First stop band of a dielectric stack of four layers

An infinite stack of period 1 has thicknesses d = 0.2, 0.2, 0.5 and 0.1 and permittivities ε = 9, 3, 16 and 4. Let ν be the period over the vacuum wavelength, and λ = (2πν)². At normal incidence −(p u′)′ = λ w u, with p = 1 and w = ε. Bound the edges ν₁ and ν₂ of the first gap.

Bounds are rounded outwards (lower ones down, upper ones up). Percentages come from the printed numbers, and those after “at least” are rounded down.

The edges are the two lowest antiperiodic eigenvalues λⱼ = 1/xⱼ, and by Hadamard's theorem the period's transfer matrix has (2 + tr T)/4 = Π(1 − λxⱼ). A layer with r = d/p, m = wd and φ² = λrm multiplies (u, pu′) by [[cos φ, r sin φ/φ], [−λm sin φ/φ, cos φ]]. The running product T is a power series with exact rational coefficients, shown here cut short and rounded:

through layer | r | m | T₁₁ | T₁₂ | T₂₁ | T₂₂
1 | 0.2 | 1.8 | 1 − 0.18λ + 0.0054λ² | 0.2 − 0.012λ | −1.8λ + 0.108λ² | 1 − 0.18λ + 0.0054λ²
2 | 0.2 | 0.6 | 1 − 0.6λ + 0.0456λ² | 0.4 − 0.064λ | −2.4λ + 0.336λ² | 1 − 0.36λ + 0.0264λ²
3 | 0.5 | 8 | 1 − 3.8λ + 2.8803λ² | 0.9 − 1.3773λ | −10.4λ + 15.269λ² | 1 − 5.56λ + 4.0584λ²
4 | 0.1 | 0.4 | 1 − 4.86λ + 4.4902λ² | 1 − 1.952λ | −10.8λ + 17λ² | 1 − 5.94λ + 4.723λ²

The full, unrounded product has
(2 + tr T)/4 ≈ 1 − 2.7 λ + 2.303300 λ² − 0.7796336 λ³ + 0.1402649 λ⁴ − 0.01561072 λ⁵ + …

The xⱼ are the Green's operator's eigenvalues, all positive, and Newton's identities give its traces sₙ = Σ xⱼⁿ:
s₁ = Σr Σm/4 = 1×10.8/4 = 2.7
s₂ ≈ 2.7 s₁ − 2.303300 × 2 ≈ 2.683400
s₃ ≈ 2.7 s₂ − 2.303300 s₁ + 0.7796336 × 3 ≈ 3.365171
s₄ ≈ 2.7 s₃ − 2.303300 s₂ + 0.7796336 s₁ − 0.1402649 × 4 ≈ 4.449238
s₅ ≈ 2.7 s₄ − 2.303300 s₃ + 0.7796336 s₂ − 0.1402649 s₁ + 0.01561072 × 5 ≈ 6.053351

Since x₁ ≤ s₁, ν₁ ≥ 0.0968 (Lyapunov, Krein). The ratio sₙ/sₙ₋₁ bounds x₁ from below, being a weighted mean of the xⱼ. Likewise the roots of (s₃ − xs₂)(s₅ − xs₄) = (s₄ − xs₃)² are Ritz values, and bound x₁ and x₂ from below. From these s₂ to s₅, x² − 2.06783x + 0.935145 ≈ 0, so x₁ ≥ 1.3997 and x₂ ≥ 0.668. Each leaves less of s₅ for the other: x₁⁵ + x₂⁵ ≤ s₅, with x₂ ≤ x₁, gives x₁ ≤ 1.4272 and x₂ ≤ 0.927. The exact traces confirm all four. Without rounding, in terms of ν = 1/(2π√x), and ending at other traces, against a true gap of about 0.044225 (uncertified, from the roots of 2 + tr T):

last trace | ν₁ | ν₂ | share of the gap proved
1 | ≥ 0.0968 | ≥ 0.136 | none
2 | [0.124, 0.160] | ≥ 0.147 | none
3 | [0.130, 0.143] | ≥ 0.150 | 15.8%
4 | [0.1320, 0.1376] | [0.154, 0.323] | 37.1%
5 | [0.1332, 0.1346] | [0.165, 0.195] | 68.7%
6 | [0.13362, 0.13377] | [0.1746, 0.1803] | 92.3%
7 | [0.133668, 0.133682] | [0.17733, 0.17826] | 98.7%
8 | [0.1336726, 0.1336738] | [0.17780, 0.17796] | 99.8%
9 | [0.1336730, 0.1336732] | [0.177883, 0.177907] | 99.97%

Nine traces take 6 ms and forbid 0.1336732 < ν < 0.177883, a band 28% as wide as its central frequency. By their upper bounds, the two edges supply at least 52% and 29% of s₁, and 84% and 15% of s₃. The travel time is Σ√(rm) ≈ 0.600 + 0.346 + 2.00 + 0.200, so Bragg's condition gives ν ≈ 0.159, inside the gap.